A particle on a graph of six sites and eight bonds with two leads

A particle hops with amplitude −1 along the bonds 1–2, 2–3, 2–4, 3–5, 3–6, 4–5, 4–6, 5–6, and along semi-infinite chains: one at site 1 and one at site 5. The graph's sites have energies ε, and the chains' sites 0. Is the bottom of the spectrum, E₀, a bound state below the band edge −2?
  (a) ε = (1, 0, 0, 0, 0, 1)
  (b) ε = (1, 2, 1, 2, 2, 0)
  (c) ε = (1, 0, 1, 0, 1, 0)
  (d) ε = (1, 0, 0, 0, 1, 0)

Bounds are rounded outwards (lower ones down, upper ones up). Percentages come from the rounded numbers as printed.

(a) No hopping is positive, so for any positive ψ, H minus the ratios Hψ/ψ is a sum of squares. The least ratio is therefore a lower bound, even if ψ is not normalizable. Let ψ change by a factor x with each step out along a chain, where the ratio is then −x − 1/x. With x = 3/7 and ψ = (6, 20, 25, 25, 30, 21), Hψ on the graph is
  6 − 20 − 18/7 = −116/7, −6 − 25 − 25 = −56, −20 − 30 − 21 = −71, −20 − 30 − 21 = −71, −25 − 25 − 21 − 90/7 = −587/7, 21 − 25 − 25 − 30 = −59
The least ratio is −71/25 there and −58/21 outside, so E₀ ≥ −2.84.

For an upper bound, take x = 2/5 and ψ = (1, 4, 5, 5, 6, 4). A chain at site i has the amplitudes ψᵢx, ψᵢx², …, which add ψᵢ²x²/(1 − x²) to the squared norm and −2ψᵢ²x/(1 − x²) to the energy. Over the chains Σψᵢ² = 37, so ⟨H⟩ = [−2(4 + 20 + 20 + 30 + 20 + 30 + 20 + 24) + 1 + 16 − 37·(20/21)]/[119 + 37·(4/21)] = −7439/2647 ≤ −2.8103. As that is below −2, the particle binds.

Hence −2.84 ≤ E₀ ≤ −2.8103, a gap of 3.7% of the trial state's binding energy (2.8103 − 2 = 0.8103). Numerically (uncertified) E₀ ≈ −2.8128, so the lower bound has 92% of the slack.

(b) With x = 1 and ψ = (3, 6, 12, 9, 13, 17), Hψ is
  3 − 6 − 3 = −6, 12 − 3 − 12 − 9 = −12, 12 − 6 − 13 − 17 = −24, 18 − 6 − 13 − 17 = −18, 26 − 12 − 9 − 17 − 13 = −25, −12 − 9 − 13 = −34
The least ratio is −2 there and −2 outside, so E₀ ≥ −2. So nothing binds below the band. Long waves on a chain approach −2, so E₀ = −2.

(c) With x = 1/2 and ψ = (6, 18, 17, 23, 20, 23), Hψ is
  6 − 18 − 3 = −15, −6 − 17 − 23 = −46, 17 − 18 − 20 − 23 = −44, −18 − 20 − 23 = −61, 20 − 17 − 23 − 23 − 10 = −53, −17 − 23 − 20 = −60
The least ratio is −61/23 there and −5/2 outside, so E₀ ≥ −61/23 ≥ −2.6522.

For an upper bound, take x = 1/2 and ψ = (2, 6, 6, 8, 7, 8). Over the chains Σψᵢ² = 53, so ⟨H⟩ = [−2(12 + 36 + 48 + 42 + 48 + 56 + 64 + 56) + 4 + 36 + 49 − 53·(4/3)]/[253 + 53·(1/3)] = −73/28 ≤ −2.6071. As that is below −2, the particle binds.

Hence −2.6522 ≤ E₀ ≤ −2.6071, a gap of 7.4% of the trial state's binding energy (2.6071 − 2 = 0.6071). Numerically E₀ ≈ −2.6083, so the lower bound has 97% of the slack.

(d) With x = 3/7 and ψ = (6, 18, 22, 22, 20, 23), Hψ is
  6 − 18 − 18/7 = −102/7, −6 − 22 − 22 = −50, −18 − 20 − 23 = −61, −18 − 20 − 23 = −61, 20 − 22 − 22 − 23 − 60/7 = −389/7, −22 − 22 − 20 = −64
The least ratio is −64/23 there and −58/21 outside, so E₀ ≥ −64/23 ≥ −2.7827.

For an upper bound, take x = 3/7 and ψ = (2, 7, 9, 9, 8, 9). Over the chains Σψᵢ² = 68, so ⟨H⟩ = [−2(14 + 63 + 63 + 72 + 81 + 72 + 81 + 72) + 4 + 64 − 68·(21/20)]/[360 + 68·(9/40)] ≤ −2.7695. As that is below −2, the particle binds.

Hence −2.7827 ≤ E₀ ≤ −2.7695, a gap of 1.7% of the trial state's binding energy (2.7695 − 2 = 0.7695). Numerically E₀ ≈ −2.7715, so the lower bound has 85% of the slack.